Lower bounds from spin-reflection positivity for a 12-site piece of the square lattice in the attractive Hubbard model

The sites, with one orbital each, lie on a square grid:

 1   2   3   4   5
 6   7   8   9  10
        11
        12

The 15 nearest-neighbour bonds are 1–2–3–4–5, 6–7–8–9–10, 11–12, 1–6, 2–7, 3–8, 4–9, 5–10 and 8–11. The Hamiltonian is H = −t Σ hᵢⱼ + U Σ nᵢ↑nᵢ↓, where hᵢⱼ = Σσ (c†ᵢσ cⱼσ + h.c.) hops along a bond. Here t = 1 and U = −2, so energies are in units of t.

E(N) is the lowest energy of this finite lattice model with N electrons. We certify E(4) and its even neighbours.

Bounds are rounded outwards (lower ones down, upper ones up), unless marked ≈. Differences and percentages come from the printed numbers.

Every multiplet of 4 electrons has a state with two of each spin. Its amplitudes form a 66×66 matrix W, indexed by the up and down occupations a and b. H acts as L(W) = TW + WT + D∘W, where T is the one-body operator for two spinless fermions, ∘ multiplies entries and D(a, b) = −2a·b. So D is minus a Gram matrix.

Replacing a Hermitian W by |W| can't raise that term and changes no other, so some lowest state has W₀ ⪰ 0 (Lieb). If W ≻ 0 and L(W) ⪰ eW, then E(4) tr(W₀W) = tr(W₀L(W)) ≥ e tr(W₀W). This matrix form of Barta's bound needs only 66×66 factorizations for 4,356 amplitudes. The one-electron levels are ±2.809, ±2, ±1.414, ±0.886, ±0.568 and 0 (twice). W = 1 has L(W) = 2T − 4, so the lowest two give e ≈ 2×(−4.809) − 4 = −13.618. The best determinant found gives −10.43778 and a converged Lanczos vector −10.71923. Errors below are measured from the latter, as shares of the correlation energy between the two, 0.28145.

The matrix exp(−βT) is a number-projected BCS state, and multiplying its entries by exp(−gD), a Gutzwiller factor, keeps it positive. With tr W² = 1 and δ = 10⁻⁷ added to the diagonal, the largest e and the Rayleigh quotient bracket E(4) (a dash is below −100):

β | g = 0 | g = 0.05 | g = 0.1 | g = 0.2 | g = 0.3
0.3 | [−11.9, −8.1] | [−12.0, −7.8] | [−12.1, −7.6] | [−12.2, −7.1] | [−12.4, −6.6]
0.5 | [−11.30, −9.4] | [−11.39, −9.2] | [−11.49, −9.0] | [−11.68, −8.5] | [−11.9, −7.9]
0.7 | [−33, −9.97] | [−11.72, −9.90] | [−11.18, −9.78] | [−11.36, −9.4] | [−11.55, −8.8]
1.5 | [–, −10.42] | [−31, −10.51] | [−14.8, −10.55] | [−10.92, −10.50] | [−11.06, −10.24]
3 | [–, −10.43] | [−41, −10.54] | [−25, −10.623] | [−16.4, −10.660] | [−14.3, −10.51]
10 | [–, −10.41] | [–, −10.52] | [−97, −10.60] | [−80, −10.653] | [−71, −10.52]

The best lower bound here, at β = 1.5 and g = 0.2, errs by 71%, and the best upper bound, at β = 3 and g = 0.2, by 21%. The latter state's own lower bound is worse than that of W = 1. Lanczos vectors grown from W = 1 needn't be positive, so δ is tuned for their lower bounds.

steps | least eigenvalue of W | δ | E(4) ≥ | error | E(4) ≤ | error
4 | −0.04 | 0.1 | −11.42 | 249% | −9.817 | 321%
8 | −0.008 | 0.3 | −11.45 | 260% | −10.653 | 24%
12 | −0.001 | 0.03 | −11.26 | 192% | −10.7176 | 0.58%
16 | −10⁻⁵ | 0.001 | −10.818 | 35% | −10.71921 | 0.0071%

After 56 Lanczos steps, W's eigenvalues begin 0.959, 0.139, 0.123, 0.119 and 0.099. With δ = 10⁻⁷ it proves −10.71925 ≤ E(4) ≤ −10.71923, in 0.02 s. Other sectors go the same way.

N | size of W | free electrons | E(N) ≥ | E(N) ≤ | E(N) − E(N − 2)
2 | 12 | −5.618 | −5.9929 | −5.9928 | –
4 | 66 | −9.618 | −10.7193 | −10.7192 | [−4.7265, −4.7263]
6 | 220 | −12.446 | −14.5800 | −14.5798 | [−3.8608, −3.8605]
8 | 495 | −14.218 | −17.7210 | −17.7209 | [−3.1412, −3.1409]

So at N = 4 the next pair costs 0.8655 to 0.8660 more than the last, against 1.172 for free electrons.